A massless particle in a hollow exponential well in two dimensions: local-energy bounds for a nonlocal operator

In the continuum in two dimensions (ħ = c = 1), H = |p| + V(r), where |p| = √(−∇²) and V = −100r e^(−r). Bound the lowest level E for m = 0, |m| = 1 and |m| = 3. Gaps are relative to the binding energy.

Bounds are rounded outwards (lower ones down, upper ones up). Gaps come from the printed numbers.

Dividing out r^|m| turns each sector into the radial problem in D = 2 + 2|m| dimensions. The kernel of |p| is negative off the diagonal, so Barta's inequality survives: E ≥ inf L, with L = V + (|p|ψ)/ψ, for any positive ψ. Take ψ = z^h Q(z), with z = a²/(a² + r²), h = (D + 1)/2 and a polynomial Q. Since z^h is the Poisson kernel, |p| acts on it by a derivative in a, and further derivatives give |p|z^(h+j) = z^h Tⱼ(z)/a, with T₀ = 2hz − 1 and Tⱼ₊₁ = Tⱼ + [Tⱼ/2 − (1 − z)(hTⱼ + zTⱼ′)]/(h + j). For each number of terms, a is chosen anew and linear programs choose Q, which is rounded to integers, and interval arithmetic proves each infimum. The tables show L at a few radii, the Ritz upper bound from the same functions, and the gap between the two bounds.

For m = 0, D = 2, and the recursion starts with T₀ = −1 + 3z, T₁ = −1/3 − 2z + 5z², T₂ = −1/5 − 3z/5 − 3z² + 7z³ and T₃ = −1/7 − 12z/35 − 6z²/7 − 4z³ + 9z⁴.
- a = 1.5 and Q = 1 give L = V + (−2 + 6z)/3 ≥ −36.1, tightest at r ≈ 1.0. This ψ has ⟨|p|⟩ = 2/3 and ⟨V⟩ ≈ −29.981.
- a = 1 and Q = 28 − 27z give L = V + (−19 + 138z − 135z²)/Q ≥ −35.7, tightest at r ≈ 1.0.
- a = 0.8 and Q = 14 − 32z + 19z² give L = V + (−107 + 1419z − 3255z² + 1995z³)/(12Q) ≥ −35.5, tightest at r ≈ 1.0.
- a = 1 and Q = 1 + 253z − 559z² + 311z³ give L = V + (−1886 − 28794z + 280920z² − 541485z³ + 293895z⁴)/(105Q) ≥ −35.19, tightest at r ≈ 0.42 and 1.0.
- a = 1.2 and Q = 237 − 2448z + 9405z² − 16213z³ + 12865z⁴ − 3845z⁵ give L ≥ −34.58, tightest at r ≈ 1.0 and 1.8.
terms | L(0.2) | L(0.6) | L(1.2) | L(2.5) | L(6) | lower | upper | gap | lower bound's time
1 | −15.1 | −31.9 | −35.6 | −20.7 | −2.0 | −36.1 | −29.31 | 20% | 4 ms
2 | −21.8 | −31.8 | −35.3 | −20.6 | −2.1 | −35.7 | −30.77 | 14% | 80 ms
3 | −15.4 | −33.5 | −35.0 | −20.5 | −2.0 | −35.5 | −32.19 | 9.7% | 0.1 s
4 | −16.38 | −33.53 | −34.81 | −21.19 | −4.65 | −35.19 | −33.695 | 4.4% | 0.1 s
6 | −21.12 | −34.41 | −34.41 | −21.18 | −1.40 | −34.58 | −34.075 | 1.5% | 2.6 s
With up to eight terms Ritz reaches −34.193, which leaves a gap of 1.1% of the binding energy, itself about 34.2.

For |m| = 1, D = 4, and the recursion starts with T₀ = −1 + 5z, T₁ = −1/5 − 2z + 7z², T₂ = −3/35 − 3z/7 − 3z² + 9z³ and T₃ = −1/21 − 4z/21 − 2z²/3 − 4z³ + 11z⁴.
- a = 1.5 and Q = 1 give L = V + (−2 + 10z)/3 ≥ −35.2, tightest at r ≈ 1.0. This ψ has ⟨|p|⟩ = 4/3 and ⟨V⟩ ≈ −32.013.
- a = 1 and Q = 25 − 24z give L = V + (−101 + 865z − 840z²)/(5Q) ≥ −35, tightest at r ≈ 1.1.
- a = 0.8 and Q = 7 − 18z + 12z² give L = V + (−155 + 2305z − 5670z² + 3780z³)/(28Q) ≥ −34.72, tightest at r ≈ 1.0.
- a = 2 and Q = 53 − 265z + 428z² − 215z³ give L = V + (−2777 + 68515z − 314545z² + 494760z³ − 248325z⁴)/(210Q) ≥ −34.52, tightest at r ≈ 1.0.
- a = 1.2 and Q = 231 − 2304z + 8622z² − 14697z³ + 11638z⁴ − 3489z⁵ give L ≥ −33.99, tightest at r ≈ 1.1 and 1.8.
terms | L(0.2) | L(0.6) | L(1.2) | L(2.5) | L(6) | lower | upper | gap | lower bound's time
1 | −13.8 | −30.7 | −34.8 | −20.3 | −2.0 | −35.2 | −30.67 | 13% | 4 ms
2 | −21.1 | −30.7 | −34.7 | −20.5 | −2.1 | −35 | −31.84 | 9.3% | 80 ms
3 | −8.94 | −33.95 | −34.39 | −20.43 | −2.11 | −34.72 | −32.486 | 6.6% | 0.1 s
4 | −21.77 | −31.23 | −34.23 | −21.23 | −1.27 | −34.52 | −32.970 | 4.6% | 0.2 s
6 | −18.41 | −33.91 | −33.89 | −20.13 | −1.41 | −33.99 | −33.683 | 0.91% | 2.6 s
With up to eight terms Ritz reaches −33.749, which leaves a gap of 0.71% of the binding energy, itself about 33.8.

For |m| = 3, D = 8, and the recursion starts with T₀ = −1 + 9z, T₁ = −1/9 − 2z + 11z², T₂ = −1/33 − 3z/11 − 3z² + 13z³ and T₃ = −5/429 − 12z/143 − 6z²/13 − 4z³ + 15z⁴.
- a = 1.2 and Q = 1 give L = V + (−5 + 45z)/6 ≥ −33.4, tightest at r ≈ 1.1. This ψ has ⟨|p|⟩ = 10/3 and ⟨V⟩ ≈ −34.491.
- a = 0.8 and Q = 3 − 9z + 7z² give L = V + (−365 + 7110z − 19800z² + 15015z³)/(132Q) ≥ −32.99, tightest at r ≈ 0.66 and 1.1.
- a = 2 and Q = 68 − 314z + 472z² − 225z³ give L = V + (−57647 + 1454508z − 6134040z² + 9055332z³ − 4343625z⁴)/(2574Q) ≥ −32.88, tightest at r ≈ 1.1.
- a = 1.2 and Q = 256 − 2525z + 9414z² − 16213z³ + 13085z⁴ − 4016z⁵ give L ≥ −32.47, tightest at r ≈ 0.71 and 1.1.
- With two terms the search removed under 15% of the error, so no bound is listed.
terms | L(0.2) | L(0.6) | L(1.2) | L(3) | L(6) | lower | upper | gap | lower bound's time
1 | −9.9 | −27.8 | −33.2 | −14.7 | −2.0 | −33.4 | −31.15 | 6.9% | 4 ms
3 | −2.83 | −32.12 | −32.87 | −14.86 | −2.14 | −32.99 | −31.797 | 3.7% | 0.1 s
4 | −20.69 | −29.66 | −32.66 | −13.55 | −1.16 | −32.88 | −31.890 | 3.1% | 0.2 s
6 | −14.61 | −31.54 | −32.45 | −13.59 | −1.36 | −32.47 | −32.319 | 0.47% | 2.9 s
With up to eight terms Ritz reaches −32.350, which leaves a gap of 0.37% of the binding energy, itself about 32.4.

The step from m = 0 to |m| = 1 is between 0.20 and 0.84.